A bound from hypervirial identities for an octic potential in four dimensions

(a) A particle in four dimensions has H = −∇² + V with V = r⁸/4 + r⁶ + r⁴/4 (ħ²/2m = 1). E₀ is its lowest energy. Bound E₀ from below using only the relations between the moments of an eigenstate.
(b) As in (a), with V = r⁸/4 + 2r⁶ + r⁴/4.
(c) As in (a), with V = r⁸/4 + 9r⁶ + r⁴/4.

Bounds are rounded outwards (lower ones down, upper ones up). Gaps and percentages come from the rounded numbers as printed.

(a) The ground state has no node, so work among radial states. Here ∇²ψ = ψ″ + 3ψ′/r, with weight r³.

In an eigenstate the commutator of H with rⁿ⁺¹ d/dr averages to zero. Eliminating ψ′² by the equation of motion leaves E⟨rⁿ⟩ = ⟨rⁿV + rⁿ⁺¹V′/(2n + 2)⟩ − (n(n − 2)(n + 2)/(4(n + 1)))⟨rⁿ⁻²⟩. A combination of these reads E⟨w⟩ = ⟨wU⟩, and if its weight w(r) is positive then E ≥ inf U.

Here
  n = 2: E⟨r²⟩ = ⟨7r¹⁰/12 + 2r⁸ + 5r⁶/12⟩
  n = 4: E⟨r⁴⟩ = ⟨9r¹²/20 + 8r¹⁰/5 + 7r⁸/20 − 12r²/5⟩
  n = 6: E⟨r⁶⟩ = ⟨11r¹⁴/28 + 10r¹²/7 + 9r¹⁰/28 − 48r⁴/7⟩
The weight w = r⁶ − 3r⁴ + 5r²/2 = r²(r² − 3/2)² + r²/4 gives wU = 11r¹⁴/28 + 11r¹²/140 − 2537r¹⁰/840 + 79r⁸/20 + 25r⁶/24 − 48r⁴/7 + 36r²/5, and
  (2r⁴ − 6r² + 5)(U − 23/8) = 11r¹²/14 + 11r¹⁰/70 − 2537r⁸/420 + 79r⁶/10 − 11r⁴/3 + 99r²/28 + 1/40 = r²(r² − 3/2)²[(r² − 1/2)²(11r²/14 + 33/10) + 298r²/105 + 87/140] + 4267r⁴/3360 + 9r²/32 + 1/40 ≥ 0
so E₀ ≥ 23/8 = 2.875.

Upper bound. The mean energy of any trial state is at least E₀. The state ψ = e^(−ar²/2) has ⟨rⁿ⁺²⟩/⟨rⁿ⟩ = (n + 4)/(2a), and kinetic energy 2a. So ⟨H⟩ = 2a + 30/a⁴ + 24/a³ + 3/(2a²), which has a minimum near a = 2.80, and a = 3 gives E₀ ≤ 6 + 10/27 + 8/9 + 1/6 = 401/54 < 7.426.

A more flexible state does better. Take ψ = (1 + 2r²)φ with φ = e^(−2r²), so that ψ′/φ = −8r³. Averaging over the normalized φ², ⟨rⁿ⁺²⟩/⟨rⁿ⟩ = (n + 4)/8, so ⟨r²⟩ = 1/2, ⟨r⁴⟩ = 3/8, ⟨r⁶⟩ = 3/8, ⟨r⁸⟩ = 15/32, ⟨r¹⁰⟩ = 45/64 and ⟨r¹²⟩ = 315/256. Then
  norm = ⟨4r⁴ + 4r² + 1⟩ = 3/2 + 2 + 1 = 9/2
  kinetic = ⟨64r⁶⟩ = 24
  potential = ⟨r¹² + 5r¹⁰ + 21r⁸/4 + 2r⁶ + r⁴/4⟩ = 315/256 + 225/64 + 315/128 + 3/4 + 3/32 = 2061/256
and E₀ ≤ (24 + 2061/256)/(9/2) = 2735/384 < 7.123.

So 2.875 ≤ E₀ ≤ 7.123, a gap of 60% of the zero-point energy. Numerically (uncertified) E₀ ≈ 7.0569. On the same scale the lower bound misses it by 59%, and the upper bounds 7.426 and 7.123 by 5.2% and 0.94%.

(b) Here
  n = 2: E⟨r²⟩ = ⟨7r¹⁰/12 + 4r⁸ + 5r⁶/12⟩
  n = 4: E⟨r⁴⟩ = ⟨9r¹²/20 + 16r¹⁰/5 + 7r⁸/20 − 12r²/5⟩
  n = 6: E⟨r⁶⟩ = ⟨11r¹⁴/28 + 20r¹²/7 + 9r¹⁰/28 − 48r⁴/7⟩
The weight w = r⁶ − 5r⁴/2 + 2r² = r²(r² − 5/4)² + 7r²/16 gives wU = 11r¹⁴/28 + 97r¹²/56 − 547r¹⁰/84 + 57r⁸/8 + 5r⁶/6 − 48r⁴/7 + 6r², and
  (2r⁴ − 5r² + 4)(U − 3) = 11r¹²/14 + 97r¹⁰/28 − 547r⁸/42 + 57r⁶/4 − 13r⁴/3 + 9r²/7 = r²(r² − 1)²[(r² − 1/2)²(11r²/14 + 36/7) + 19r⁴/28 + 29r²/24] + 19r⁶/42 + 83r⁴/42 ≥ 0
so E₀ ≥ 3.

Upper bound. The state ψ = e^(−ar²/2) has ⟨rⁿ⁺²⟩/⟨rⁿ⟩ = (n + 4)/(2a), and kinetic energy 2a. So ⟨H⟩ = 2a + 30/a⁴ + 48/a³ + 3/(2a²), which has a minimum near a = 3.13, and a = 3 gives E₀ ≤ 6 + 10/27 + 16/9 + 1/6 = 449/54 < 8.32.

A more flexible state does better. Take ψ = (1 + 3r²/2)φ with φ = e^(−9r²/4), so that ψ′/φ = −27r³/4 − 3r/2. Averaging over the normalized φ², ⟨rⁿ⁺²⟩/⟨rⁿ⟩ = (n + 4)/9, so ⟨r²⟩ = 4/9, ⟨r⁴⟩ = 8/27, ⟨r⁶⟩ = 64/243, ⟨r⁸⟩ = 640/2187, ⟨r¹⁰⟩ = 2560/6561 and ⟨r¹²⟩ = 35840/59049. Then
  norm = ⟨9r⁴/4 + 3r² + 1⟩ = 2/3 + 4/3 + 1 = 3
  kinetic = ⟨729r⁶/16 + 81r⁴/4 + 9r²/4⟩ = 12 + 6 + 1 = 19
  potential = ⟨9r¹²/16 + 21r¹⁰/4 + 109r⁸/16 + 11r⁶/4 + r⁴/4⟩ = 2240/6561 + 4480/2187 + 4360/2187 + 176/243 + 2/27 = 33998/6561
and E₀ ≤ (19 + 33998/6561)/3 < 8.07.

So 3.00 ≤ E₀ ≤ 8.07, a gap of 64% of the zero-point energy. Numerically (uncertified) E₀ ≈ 7.965. On the same scale the lower bound misses it by 62%, and the upper bounds 8.32 and 8.07 by 4.5% and 1.3%.

(c) Here
  n = 2: E⟨r²⟩ = ⟨7r¹⁰/12 + 18r⁸ + 5r⁶/12⟩
  n = 4: E⟨r⁴⟩ = ⟨9r¹²/20 + 72r¹⁰/5 + 7r⁸/20 − 12r²/5⟩
  n = 6: E⟨r⁶⟩ = ⟨11r¹⁴/28 + 90r¹²/7 + 9r¹⁰/28 − 48r⁴/7⟩
The weight w = r⁶ − 2r⁴ + 6r²/5 = r²(r² − 1)² + r²/5 gives wU = 11r¹⁴/28 + 837r¹²/70 − 3889r¹⁰/140 + 209r⁸/10 + r⁶/2 − 48r⁴/7 + 24r²/5, and
  (5r⁴ − 10r² + 6)(U − 4) = 55r¹²/28 + 837r¹⁰/14 − 3889r⁸/28 + 209r⁶/2 − 35r⁴/2 + 40r²/7 = r²(r² − 1)²[(2209/280)(r² − 40/47)² + 55r⁶/28 + 2233r⁴/40] + 115r⁶/14 + 103r⁴/14 ≥ 0
so E₀ ≥ 4.

Upper bound. The state ψ = e^(−ar²/2) has ⟨rⁿ⁺²⟩/⟨rⁿ⟩ = (n + 4)/(2a), and kinetic energy 2a. So ⟨H⟩ = 2a + 30/a⁴ + 216/a³ + 3/(2a²), which has a minimum near a = 4.31, and a = 4 gives E₀ ≤ 8 + 15/128 + 27/8 + 3/32 = 1483/128 < 11.59.

A more flexible state does better. Take ψ = (1 + 2r²)φ with φ = e^(−3r²), so that ψ′/φ = −12r³ − 2r. Averaging over the normalized φ², ⟨rⁿ⁺²⟩/⟨rⁿ⟩ = (n + 4)/12, so ⟨r²⟩ = 1/3, ⟨r⁴⟩ = 1/6, ⟨r⁶⟩ = 1/9, ⟨r⁸⟩ = 5/54, ⟨r¹⁰⟩ = 5/54 and ⟨r¹²⟩ = 35/324. Then
  norm = ⟨4r⁴ + 4r² + 1⟩ = 2/3 + 4/3 + 1 = 3
  kinetic = ⟨144r⁶ + 48r⁴ + 4r²⟩ = 16 + 8 + 4/3 = 76/3
  potential = ⟨r¹² + 37r¹⁰ + 149r⁸/4 + 10r⁶ + r⁴/4⟩ = 35/324 + 185/54 + 745/216 + 10/9 + 1/24 = 659/81
and E₀ ≤ (76/3 + 659/81)/3 = 2711/243 < 11.16.

So 4.00 ≤ E₀ ≤ 11.16, a gap of 65% of the zero-point energy. Numerically (uncertified) E₀ ≈ 11.070. On the same scale the lower bound misses it by 64%, and the upper bounds 11.59 and 11.16 by 4.7% and 0.81%.